Two unequal rooms joined by three doors

The hard box 0 < x < 23, 0 < y < 12 has a thin hard wall at x = 14, open for 0 < y < 1, 3 < y < 6 and 7 < y < 9. Bound the lowest levels of the continuum −∇².

Bounds, including those on the lowest level's shift, are rounded outwards (lower ones down, upper ones up). Gaps, percentages and the shift come from the printed numbers.

Without the wall, the first levels are 673π²/76176 = 0.08720 and 1105π²/76176 = 0.1432. With the doors shut, the first is 85π²/7056 = 0.118894. At energy E, the mode sin qy with q = mπ/12 has κ = √(q² − E), and with unit value at the wall and zero at both ends, its slope drops there by D = κ(coth 14κ + coth 9κ).

Weinstein's method lowers the levels by relaxing ψ = 0 on the wall to the single condition ∫gψ dy = 0. Take g = 1 on (1, 1.25), 2 on (1.25, 2.75), 10 on (2.75, 3), 12 on (6, 6.25), 5 on (6.25, 6.75), 10 on (6.75, 7), 9 on (9, 9.25) and 1 on (9.25, 12), so that G = ∫g sin qy dy = [cos(q) + cos(5q/4) + 8 cos(11q/4) − 10 cos(3q) + 12 cos(6q) − 7 cos(25q/4) + 5 cos(27q/4) − 10 cos(7q) + 9 cos(9q) − 8 cos(37q/4) − cos(12q)]/q. At E = 0.115:

m | κ | D | G | G²/D ≤
1 | 0.21555i | −1.814 | 13.666 | −102.9
2 | 0.39894 | 0.7985 | −0.687 | 0.6
3 | 0.7084 | 1.417 | 1.464 | 1.6
4 | 0.9908 | 1.982 | 4.329 | 9.5
5 | 1.2643 | 2.529 | 6.135 | 14.9
6 | 1.534 | 3.068 | −5.621 | 10.3
7 | 1.801 | 3.602 | −8.764 | 21.4
8 | 2.067 | 4.134 | 3.615 | 3.2
9 | 2.3317 | 4.663 | 3.236 | 2.3
10 | 2.596 | 5.192 | −6.131 | 7.3

The later terms add at most 22.8, for a total of at most −9. A negative total means that the constraint removes the one level below E, so λ₁ ≥ 0.115. From above, let ψ solve −∇²ψ = Eψ in each room. Across the doors it is piecewise linear, with 0 at the ends and 0 at 0.5, 4 at 3.5, 6 at 4.5, 5 at 5.5, 4 at 7.5, 4 at 8 and 3 at 8.5. Its transform is F = [−8 sin(3q) + 6 sin(7q/2) + 3 sin(9q/2) + 9 sin(11q/2) − 10 sin(6q) − 8 sin(7q) + 8 sin(15q/2) + 2 sin(8q) + 4 sin(17q/2) − 6 sin(9q)]/q². At E = 0.117:

m | κ | D | F | F²D ≤
1 | 0.220139i | −3.782 | 16.405 | −1017
2 | 0.39643 | 0.7935 | 3.624 | 11
3 | 0.7070 | 1.414 | −4.767 | 33
4 | 0.9898 | 1.980 | −5.194 | 54
5 | 1.2635 | 2.527 | −6.354 | 103
6 | 1.533 | 3.066 | 4.626 | 66
7 | 1.8004 | 3.601 | 7.608 | 209
8 | 2.0663 | 4.133 | −3.356 | 47
9 | 2.331 | 4.662 | −2.112 | 21
10 | 2.5956 | 5.191 | 2.4043 | 31

The later terms add at most 111, for a total of at most −331. This has the sign of ∫|∇ψ|² − Eψ², so λ₁ ≤ 0.117. With several functions of each kind the sums become matrices, whose negative eigenvalues count the levels. The first row below starts afresh, with a constant g on each piece of wall and a single hat function in each door, and later rows subdivide these, most finely near the wall's tips.

functions g, ψ | λ₁ | λ₂ | λ₃ | λ₄ | λ₁'s gap/shift | time
3, 3 | 0.1145 to 0.1168 | 0.1755 to 0.1825 | 0.2564 to 0.2622 | 0.3207 to 0.3231 | 71% | 90 ms
14, 12 | 0.11547 to 0.11587 | 0.1783 to 0.1796 | 0.2586 to 0.2597 | 0.3221 to 0.3225 | 12% | 0.2 s
26, 25 | 0.115613 to 0.115713 | 0.1787 to 0.1791 | 0.2590 to 0.2593 | 0.3222 to 0.3224 | 3.1% | 0.2 s
54, 54 | 0.1156564 to 0.1156655 | 0.1789 to 0.1790 | 0.2591 to 0.2592 | 0.3222 to 0.3223 | 0.28% | 0.6 s

The shift of λ₁ from the shut room is 0.003228 to 0.003238, and the table divides by the first. That is 10% of what removing the wall would give, with 50% of it open.